Closed-form bounds for a benzenoid C₃₄H₂₀ hydrocarbon of eight rings in the Hubbard model

The molecule is C₃₄H₂₀, with the SMILES c1ccc2c(c1)ccc1cc3ccc4cc5ccc6c7ccccc7ccc6c5cc4c3cc12. Its 34 carbons, numbered in that order, have one π orbital each, and the 41 bonds are 1–2–3–4–5–6, 7–8–…–34, 1–6, 4–34, 5–7, 9–34, 11–32, 14–31, 16–29, 19–28 and 20–25. The Hamiltonian is H = −t Σ hᵢⱼ + U Σ nᵢ↑nᵢ↓, where hᵢⱼ = Σσ (c†ᵢσ cⱼσ + h.c.) hops along a bond. Here t = 1 and U = 3, so energies are in units of t.

We bracket E₀, the lowest energy of this finite lattice model with 34 π electrons, from the bond graph and its spectrum. Working figures are rounded, while bounds come from interval arithmetic.

Bounds are rounded outwards (lower ones down, upper ones up), and working figures to the nearest. Gaps and percentages come from the printed bounds.

The graph is bipartite, with the 17 atoms 1, 3, 5, 8, 10, 12, 14, 16, 18, 20, 22, 24, 26, 28, 30, 32 and 34 on one sublattice and 17 on the other, so by Lieb's theorem the ground state has spin 0. Its adjacency matrix A has no zero eigenvalues, and the eigenvalues are ±x, where y = x² solves y¹⁷ − 41y¹⁶ + 758y¹⁵ − … − 2116 = 0. So x = 2.5662, 2.4643, 2.2945, 2.0686, 1.8225, 1.6036, 1.5283, 1.4921, 1.3418, 1.3114, 1.1582, 1.0765, 0.8491, 0.8416, 0.6740, 0.4969 and 0.4379. Dropping the repulsion gives E₀ ≥ −2Σx ≥ −48.056.

At half filling the repulsion equals 1.5Σ(nᵢ − 1)². Give each atom all of its repulsion and half of each hop. Its d neighbours act as one orbital with hopping √d/2, so that star's lowest energy is 0.75 − √(0.5625 + d). With 20 of degree 2 and 14 of degree 3, E₀ ≥ −20×0.8508 − 14×1.1375 = −32.9410.

Langer and Mattis's bound splits H − 25.5 by spin, into two copies of Tσ + 0.75Σsᵢ(nᵢσ − ½), where Tσ is one spin's hopping and sᵢ = 2nᵢ,−σ − 1 = ±1 is conserved. With s the diagonal matrix of those signs, each is at least −½tr√(A² + 0.5625 − 0.75(As + sA)). Changing sign on one sublattice reverses only the last term, so by concavity it can be dropped:
E₀ ≥ 25.5 − tr√(A² + 0.5625) ≈ 25.5 − 2(2.6736 + 2.5759 + 2.4140 + 2.2004 + 1.9708 + 1.7703 + 1.7024 + 1.6700 + 1.5372 + 1.5107 + 1.3798 + 1.3120 + 1.1329 + 1.1273 + 1.0084 + 0.8997 + 0.8685) = −30.0078, and the certified bound is E₀ ≥ −30.008.

Counting closed walks avoids the eigenvalues. From tr A² = 82, Jensen's inequality gives E₀ ≥ 25.5 − 34√(41/17 + 0.5625) ≥ −33.137. The graph has 41 bonds, 62 two-bond paths, 94 three-bond paths, 14 three-armed stars and eight 6-cycles, so tr A⁴ = 2×41 + 4×62 = 330 and tr A⁶ = 2×41 + 12×62 + 6×94 + 12×14 + 12×8 = 1654. The Gauss rule with these moments of y = x² has nodes at the roots of 562y² − 3647y + 3341, 1.104 and 5.385, with weights 23.614 and 10.386. It can only overestimate √(y + 0.5625), whose fourth derivative is negative, so E₀ ≥ −30.313, which recovers 90% of the 3.129 that Jensen lost.

For upper bounds, let the two spins fill the negative levels of −A with opposite staggered potentials ±Δ. At Δ = 0.8, with ω = √(x² + Δ²), each eigenvalue ±x contributes −x²/ω to the hopping energy and Δ/ω to the total staggered moment.

x | eigenvalues | ω | x²/ω | Δ/ω
2.5662 | 2 | 2.6880 | 2.4499 | 0.2976
2.4643 | 2 | 2.5909 | 2.3439 | 0.3088
2.2945 | 2 | 2.4300 | 2.1666 | 0.3292
2.0686 | 2 | 2.2179 | 1.9294 | 0.3607
1.8225 | 2 | 1.9904 | 1.6688 | 0.4019
1.6036 | 2 | 1.7921 | 1.4349 | 0.4464
1.5283 | 2 | 1.7250 | 1.3540 | 0.4638
1.4921 | 2 | 1.6930 | 1.3150 | 0.4725
1.3418 | 2 | 1.5622 | 1.1525 | 0.5121
1.3114 | 2 | 1.5362 | 1.1195 | 0.5208
1.1582 | 2 | 1.4076 | 0.9530 | 0.5683
1.0765 | 2 | 1.3412 | 0.8640 | 0.5965
0.8491 | 2 | 1.1666 | 0.6180 | 0.6858
0.8416 | 2 | 1.1612 | 0.6100 | 0.6889
0.6740 | 2 | 1.0461 | 0.4343 | 0.7647
0.4969 | 2 | 0.9418 | 0.2622 | 0.8494
0.4379 | 2 | 0.9120 | 0.2103 | 0.8772

The hopping energy is −41.7726, and the moment per atom is m = 0.53792. Each atom's double occupancy is (1 − mᵢ²)/4, and uneven moments only lower the total, so this spin-density wave's repulsion is at most 25.5(1 − m²) ≈ 18.1214, and E₀ ≤ −23.651. A self-consistent unrestricted determinant reaches −23.719, with |n↑ − n↓| = 0.62 (10, 15), 0.61 (30, 33), 0.60 (7, 8, 12, 13, 17, 26), 0.59 (6, 18, 24, 27), 0.58 (3, 21), 0.57 (2, 22), 0.56 (1, 23), 0.48 (19, 28, 29, 31, 32, 34), 0.47 (4, 11, 14, 20) and 0.46 (5, 9, 16, 25) on the atoms in brackets.

The free determinant Φ can also be mixed with Σ(nᵢ↑ − ½)(nᵢ↓ − ½)Φ. Φ's bond orders pᵢⱼ = (sign A)ᵢⱼ run from 0.446 on 31–32 to 0.785 on 12–13. Before rounding, they have Σp⁴ = 5.720 over all pairs and Σp³ = 8.864 over bonds. By Wick's theorem the new state has norm² v = (34 + 2×5.720)/16 = 2.840, and lies (48.055 + 2×8.864)/(4v) = 5.791 above Φ. This two-state mixture has about −22.555 + 2.8955 − √(2.8955² + 9v), and gives E₀ ≤ −25.485.

A product of singlets puts the six-electron ground state on the hexagons {1, 2, 3, 4, 5, 6}, {9, 10, 11, 32, 33, 34}, {14, 15, 16, 29, 30, 31} and {19, 20, 25, 26, 27, 28} (at most −4.4333 each) and the two-electron one on 7–8, 12–13, 17–18, 21–22 and 23–24 (1.5 − √6.25 = −1.0000 each). The other 12 bonds average to zero, so E₀ ≤ −22.733.

With the two-state mixture, −30.008 ≤ E₀ ≤ −25.485, a gap of 18% of that state's binding energy from separate atoms. Redoing the closed-form constructions at other U, with Δ retuned (to 0, the free determinant, for U ≤ 2), gives:

U | E₀ ≥ | ≤ spin-density wave | ≤ two-state mixture | ≤ product of singlets | gap to the best of these
0.5 | −44.049 | −43.805 | −43.925 | −37.928 | 0.28%
1 | −40.508 | −39.555 | −40.009 | −34.212 | 1.2%
2 | −34.628 | −31.055 | −32.603 | −27.817 | 6.2%
4 | −26.322 | −18.768 | −18.496 | −18.816 | 40%
8 | −17.148 | −10.004 | 9.052 | −10.553 | 62%
16 | −9.689 | −5.092 | 63.722 | −5.472 | 77%